Two-electron density-matrix bounds for sextet FeP, (11e, 9o)

The bond length is set to 2.05 Å. H is the Coulomb Hamiltonian of 11 electrons in the 9 natural orbitals of a ⁶A₁ CASSCF/cc-pVDZ solution, with 15 inner orbitals (9 a₁, 3 b₁, 3 b₂) kept full. This finite model is defined by its integrals in double precision, and its lower bounds say nothing about the continuum.

Orbitals (C2v labels; main atomic weights):
1 (b₁), 2 (b₂): π; Fe 3d 57%, P 3p 41%
3 (a₁): σ; P 3p 58%, Fe 4s 20%
4 (b₁), 5 (b₂): π*; P 3p 53%, Fe 3d 43%
6 (a₁): σ on Fe; Fe 3d 71%, Fe 4s 25%
7 (a₁), 8 (a₂): Fe 3dδ
9 (a₁): σ*; Fe 4s 47%, P 3p 38%

The determinant Φ with occupations |222111110⟩ and unpaired spins up lies at −1603.0023 hartree. E is H's lowest sextet eigenvalue, in millihartree (mEh) from there, and −E will be called the correlation energy. How closely does each positivity condition bound E, and what does it forbid?

Energy bounds are rounded outwards (lower ones down, upper ones up). The gaps and percentages that follow come from the printed numbers, and are rounded down where marked ≥.

⟨H⟩ is linear in the one- and two-electron density matrices (the moments), so its minimum under conditions that every state obeys is a lower bound, here certified in interval arithmetic. The minimizing moments are called the optimum. With annihilators a, occupations n = a†a and their total N, ⟨B†B⟩ ≥ 0 for any linear combination B of monomials aa (D), a†a† (Q) or a†a (G). For aaa (T1) or a†aa (T2), the three-electron terms cancel in ⟨B†B + BB†⟩ ≥ 0. With S_z = S = 5/2, the sum rules are ⟨X(N↑ − 8)⟩ = ⟨X(N↓ − 3)⟩ = ⟨XS₊⟩ = 0 for X = 1 or a†a. They fix 28 ↑↑, 24 ↑↓ and 3 ↓↓ electron pairs, and 0, 6 and 15 hole pairs. The 1,279 distinct moments fill blocks of these sizes.
operators | A₁ | A₂ | B₁ | B₂
D, Q, ΔS_z = 0 | 25 | 16 | 20 | 20
D, Q, ΔS_z = ±1 | 8 | 8 | 10 | 10
G, ΔS_z = 0 | 50 | 32 | 40 | 40
G, ΔS_z = ±1 | 25 | 16 | 20 | 20
T1, ΔS_z = ±1/2 | 80 | 80 | 82 | 82
T1, ΔS_z = ±3/2 | 16 | 24 | 22 | 22
T2, ΔS_z = ±1/2 | 276 | 249 | 264 | 264
T2, ΔS_z = ±3/2 | 80 | 80 | 82 | 82

H couples Φ by V = 152 mEh to a function with occupations |112221110⟩ that lies Δ = 228 above it, so those two alone reach about Δ/2 − √(V² + Δ²/4) = −76. Full CI (192 ⁶A₁ functions) gives a state Ψ with the leading weights |222111110⟩ 0.741, |112221110⟩ 0.092, |221111111⟩ 0.057, |220111112⟩ 0.026, |111221111⟩ 0.016, |121211111⟩ 0.013 and occupations 1.849, 1.849, 1.803, 1.147, 1.147, 1.010, 1.003, 1.003, 0.189. Ψ proves E ≤ −140.963 and is numerically exact, so a lower bound's gap to that is its own slack. Among cheaper upper bounds, CISD (67 functions) gives −120 and CISDT (161 functions) gives −131.4, with excitations counted by orbital occupations.

In the ladder, Pauli caps each spin orbital at one electron. An eigenvalue is the least value of a condition's mean square over B with coefficients of norm 1, and the last column has those below −10⁻⁵ of the next two conditions, at each optimum.
conditions | E ≥ | gap | gap over −E | seconds | eigenvalues
D | −8213 | 8072.037 | 5726% | 1.6 | Q −4.2, G −20
D+Pauli | −7080 | 6939.037 | 4923% | 1.3 | Q −1.0, G −7.3
DQ | −956 | 815.037 | 578% | 1.3 | G −0.88, T1 −0.29
DG | −184.7 | 43.737 | 31% | 2.0 | Q −0.12, T1 −0.11
DQG | −151.98 | 11.017 | 7.8% | 2.3 | T1 −0.028, T2 −0.041
DQG+T1 | −146.75 | 5.787 | 4.1% | 5.3 | T2 −0.010
DQG+T2 | −142.485 | 1.522 | 1.1% | 30 | T1 −0.0032
DQG+T1+T2 | −142.161 | 1.198 | 0.85% | 33 | –

D alone lets orbital 3 [σ] hold 3.30 electrons, and Pauli closes 14% of the D gap.

The D+Pauli optimum violates Q, for example on orbitals 7, 8 [Fe 3dδ]. For B = a†₇↑a†₈↑, B†B = (1−n₇↑)(1−n₈↑) = 1 − n₇↑ − n₈↑ + n₇↑n₈↑ has the rounded mean 0.000 in Ψ, but −1.000 in that optimum. In all, Q closes 88% of the D+Pauli gap. Imposing this inequality alone gives E ≥ −7009, or 1.2% of the gain from Q. All of Q on these 2 orbitals gives E ≥ −7009, or 1.2% of that gain.

The DQ optimum violates G, for example on orbitals 7 [Fe 3dδ] and 9 [σ*]. For B = a†₉↑a₇↓, B†B = n₇↓(1−n₉↑) = n₇↓ − n₇↓n₉↑ has the mean 0.002 in Ψ, but −0.156 in that optimum. In all, G closes 99% of the DQ gap. Imposing this inequality alone gains next to nothing. All of G on these 2 orbitals gains next to nothing.

The DG optimum violates Q, for example on orbitals 2 [π] and 5 [π*]. For B = a†₂↓a†₅↑, B†B = (1−n₂↓)(1−n₅↑) = 1 − n₂↓ − n₅↑ + n₂↓n₅↑ has the rounded mean 0.000 in Ψ, but −0.076 in that optimum. In all, Q closes 75% of the DG gap. Imposing this inequality alone gives E ≥ −182.5, or 6.7% of the gain from Q. All of Q on these 2 orbitals gives E ≥ −179.2, or 17% of that gain.

The DQG optimum violates T1, for example on orbitals 3 [σ], 6 [σ on Fe] and 9 [σ*]. Take B₁ = a₉↓a₉↑a₆↓, B₂ = a₉↑a₆↓a₃↓ and B₃ = a₉↓a₉↑a₃↓ (braces are anticommutators).
rounded mean of | Ψ | DQG
{B₁†, B₁} = n₆↓n₉↑n₉↓ + (1−n₆↓)(1−n₉↑)(1−n₉↓) = 1 − n₆↓ − n₉↑ − n₉↓ + n₆↓n₉↑ + n₆↓n₉↓ + n₉↑n₉↓ | 0.836 | 0.747
{B₂†, B₂} = n₃↓n₆↓n₉↑ + (1−n₃↓)(1−n₆↓)(1−n₉↑) | 0.029 | 0.020
{B₃†, B₃} = n₃↓n₉↑n₉↓ + (1−n₃↓)(1−n₉↑)(1−n₉↓) | 0.017 | 0.016
{B₁†, B₂} = [n₆↓n₉↑ − (1−n₆↓)(1−n₉↑)]a†₉↓a₃↓ = −(1 − n₆↓ − n₉↑)a†₉↓a₃↓ | −0.127 | −0.131
{B₁†, B₃} = [n₉↑n₉↓ − (1−n₉↑)(1−n₉↓)]a†₆↓a₃↓ = −(1 − n₉↑ − n₉↓)a†₆↓a₃↓ | −0.005 | −0.053
{B₂†, B₃} = −[n₃↓n₉↑ − (1−n₃↓)(1−n₉↑)]a†₆↓a₉↓ = (1 − n₃↓ − n₉↑)a†₆↓a₉↓ | −0.009 | −0.008
For B = B₁ + 4B₂ + 3B₃, the last column gives ⟨B†B + BB†⟩ = 0.747 + 16×0.020 + 9×0.016 − 8×0.131 − 6×0.053 − 24×0.008 = −0.347, against 0.191 in Ψ. In all, T1 closes 47% of the DQG gap. Imposing this 3×3 block alone gives E ≥ −151.83, or 2.9% of the gain from T1. All of T1 on these 3 orbitals gives E ≥ −151.63, or 6.7% of that gain.

The DQG optimum violates T2, for example on orbitals 1, 2 [π], 3 [σ], 4, 5 [π*] and 9 [σ*]. Take B₁ = a†₃↓a₅↓a₄↓, B₂ = a†₉↓a₂↓a₁↓ and B₃ = a†₃↓a₂↓a₁↓, with {B₁†, B₂} = 0.
rounded mean of | Ψ | DQG
{B₁†, B₁} = (1−n₃↓)n₄↓n₅↓ + n₃↓(1−n₄↓)(1−n₅↓) = n₃↓ − n₃↓n₄↓ − n₃↓n₅↓ + n₄↓n₅↓ | 0.791 | 0.791
{B₂†, B₂} = n₁↓n₂↓(1−n₉↓) + (1−n₁↓)(1−n₂↓)n₉↓ | 0.804 | 0.723
{B₃†, B₃} = n₁↓n₂↓(1−n₃↓) + (1−n₁↓)(1−n₂↓)n₃↓ | 0.174 | 0.106
{B₁†, B₃} = [(1−n₃↓) + n₃↓]a†₄↓a†₅↓a₂↓a₁↓ = a†₄↓a†₅↓a₂↓a₁↓ | −0.305 | −0.284
{B₂†, B₃} = −[n₁↓n₂↓ − (1−n₁↓)(1−n₂↓)]a†₃↓a₉↓ = (1 − n₁↓ − n₂↓)a†₃↓a₉↓ | −0.105 | −0.117
For B = 2B₁ + B₂ + 5B₃, the last column gives ⟨B†B + BB†⟩ = 4×0.791 + 0.723 + 25×0.106 − 20×0.284 − 10×0.117 = −0.313, against 1.168 in Ψ. In all, T2 closes 86% of the DQG gap. Imposing this 3×3 block alone gives E ≥ −151.96, or 0.2% of the gain from T2. All of T2 on these 6 orbitals gives E ≥ −150.94, or 11% of that gain.

T2 closes 79% of the DQG+T1 gap. Its eigenvalue −0.010 at that optimum belongs to B = 0.49 n₅↓a₂↓ + 0.35 a†₄↓a₅↓a₁↓ − 0.27 n₃↓a₅↓ + 0.21 a†₁↓a₅↓a₄↓ − 0.19 n₉↑a₅↓ + …

The optima's moments, here and above, are uncertified. In this selection, n with no arrow counts both spins, and S is an orbital's spin.
rounded mean of | Ψ | DQG+T1+T2 | DQG+T1 | DQG | DQ
n₁, n₂ | 1.849 | 1.844 | 1.831 | 1.815 | 1.383
n₃ | 1.803 | 1.798 | 1.796 | 1.774 | 1.565
n₄, n₅ | 1.147 | 1.142 | 1.134 | 1.133 | 1.162
n₆ | 1.010 | 1.019 | 1.040 | 1.049 | 1.145
n₇, n₈ | 1.003 | 1.006 | 1.010 | 1.015 | 1.068
n₉ | 0.189 | 0.201 | 0.214 | 0.251 | 1.065
a†₉↑a†₉↓a₃↓a₃↑ | −0.172 | −0.172 | −0.166 | −0.169 | 0.018
a†₉↑a†₉↓a₁↓a₁↑ | −0.013 | −0.014 | −0.014 | −0.019 | 0.003
S₇·S₈ | 0.249 | 0.248 | 0.246 | 0.242 | 0.163
S₆·S₇ | 0.241 | 0.237 | 0.231 | 0.226 | 0.142

So −142.161 ≤ E ≤ −140.963. CISD provably holds at least 120/151.98 ≥ 78.9% of the correlation energy by DQG, and 120/142.161 ≥ 84.4% by DQG+T1+T2.